Casimir bounds for Fe₈ as a sulfide-bridged cube

Sites 1, 3, 5, 6 are Fe²⁺ (s = 2); sites 2, 4, 7, 8 are Fe³⁺ (s = 5/2). H = Σ J Sᵢ·Sⱼ over 12 bonds (model values, cm⁻¹):
J = 300 on 4–8, 7–8
J = 150 on 1–2, 1–4, 1–5, 2–3, 2–6, 3–4, 3–7, 5–6, 5–8, 6–7
Bound E₀, the lowest of its 810,000 energies, by splitting H into solvable pieces.

Bounds, including those in the coupled state's steps, are rounded outwards (lower ones down, upper ones up). Gaps, the slack and its shares come from the printed numbers.

If H is a sum of pieces, E₀ is at least the sum of their lowest eigenvalues. S(A) sums the spins on the sites A, so S(A)² = Σ s(s+1) + 2Σ Sᵢ·Sⱼ. Two such spins of sizes a and b, coupled to c (written a ⊗ b → c), have S(A)·S(B) = [c(c+1) − a(a+1) − b(b+1)]/2. Images are under (1 6)(4 7).

Minimizing each bond, E₀ ≥ −8×150×2×(5/2 + 1) − 2×150×2×(2 + 1) − 2×300×(5/2)×(5/2 + 1) = −15450. That would need S₈·S(4,5,7) = −2×8.75 − 7 = −24.5, below its minimum −20.

A star is a site with some of its neighbours. A linear program shares the couplings among stars:
  150 S₁·S(2,4,5) ≥ −150×2×(7 + 1) = −2400; likewise S₆·S(2,5,7)
  150 S₃·S(2,4,7) ≥ −150×2×(15/2 + 1) = −2550
  150 S₈·S(4,5,7) ≥ −150×(5/2)×(7 + 1) = −3000
  150 S₈·S(4,7) ≥ −150×(5/2)×(5 + 1) = −2250
Pairs in several pieces get their full J: 2×150 = 300 on 4–8 (and pairs equivalent by symmetry). So E₀ ≥ −2×2400 − 2550 − 3000 − 2250 = −12600. Bicliques such as S(1,3)·S(2,4) gain nothing.

Any state's mean energy bounds E₀ from above. A collinear state with 2, 4, 5, 7 down satisfies every bond and gives −2×1875 − 8×750 − 2×600 = −10950. In a coupled state Sᵢ acts as gᵢS(A) (projection theorem), with g = 1 at first. Joining A to B adds the energy K times the product S(A)·S(B), where K = Σ J gᵢgⱼ over the bonds between them:
  Align S(1,3,6) to 6: g = 1/3.
  Align S(4,5,7) to 7: g = 2/7 for s = 2 and 5/14 for s = 5/2.
  S(4,5,7) with S₈, 7 ⊗ 5/2 → 9/2: product (24.75 − 56 − 8.75)/2 = −20, K = 2×300×(5/14) + 150×(2/7) = 1800/7, energy −36000/7; g scales by (56 − 20)/24.75 = 16/11 and −5/11.
  S₂ with S(4,5,7,8), 5/2 ⊗ 9/2 → 7: product (56 − 8.75 − 24.75)/2 = 11.25, K = 0, energy 0; g scales by (8.75 + 11.25)/56 = 5/14 and 9/14.
  S(1,3,6) with S(2,4,5,7,8), 6 ⊗ 7 → 1: product (2 − 42 − 56)/2 = −48, K = 3×150×(1/3)×(5/14) + 4×150×(1/3)×(180/539) + 2×150×(144/539)×(1/3) = 11325/77, energy < −7059.7.
So E₀ ≤ −36000/7 − 7059.7 < −12202, with S = 1.

method | certified E₀ | relative gap to −12358
12 bonds | ≥ −15450 | 25%
+ 32 stars | ≥ −12600 | 2.0%
+ 6 bicliques | ≥ −12600 | 2.0%
+ mixtures of S(A)², S(B)², S(A)·S(B) (<0.1 s) | ≥ −12600 | 2.0%
SDP, ⟨O†O⟩ ≥ 0 for O linear in the spins (18 moments, <0.1 s) | ≥ −15745 | 27%
SDP, O quadratic (244 moments, <0.1 s) | ≥ −12370 | 0.097%
collinear | ≤ −10950 | 11%
coupled | ≤ −12202 | 1.3%
matrix-product state (80 multiplets kept, S = 1, 0.8 s) | ≤ −12358 | 0

Uncertified ⟨Sᵢ·Sⱼ⟩, averaged over images, in the matrix-product state (coupled state in brackets): −5.68 (−5.71) on 1–2, −5.48 (−5.34) on 1–4, −4.57 (−4.27) on 1–5, −5.65 (−5.71) on 2–3, −5.53 (−5.34) on 3–4, −7.23 (−7.14) on 4–8, −5.28 (−5.71) on 5–8. The last split's slack, −12358 + 12600 = 242, divides among its pieces by how far their means in that state (from unrounded correlations) exceed their minima:
piece | mean | minimum | share with images
150 S₈·S(4,7) | −2169 | −2250 | 33%
150 S₁·S(2,4,5) | −2361 | −2400 | 32%
150 S₃·S(2,4,7) | −2507 | −2550 | 18%
150 S₈·S(4,5,7) | −2961 | −3000 | 16%
Rounding makes the shares total 99%.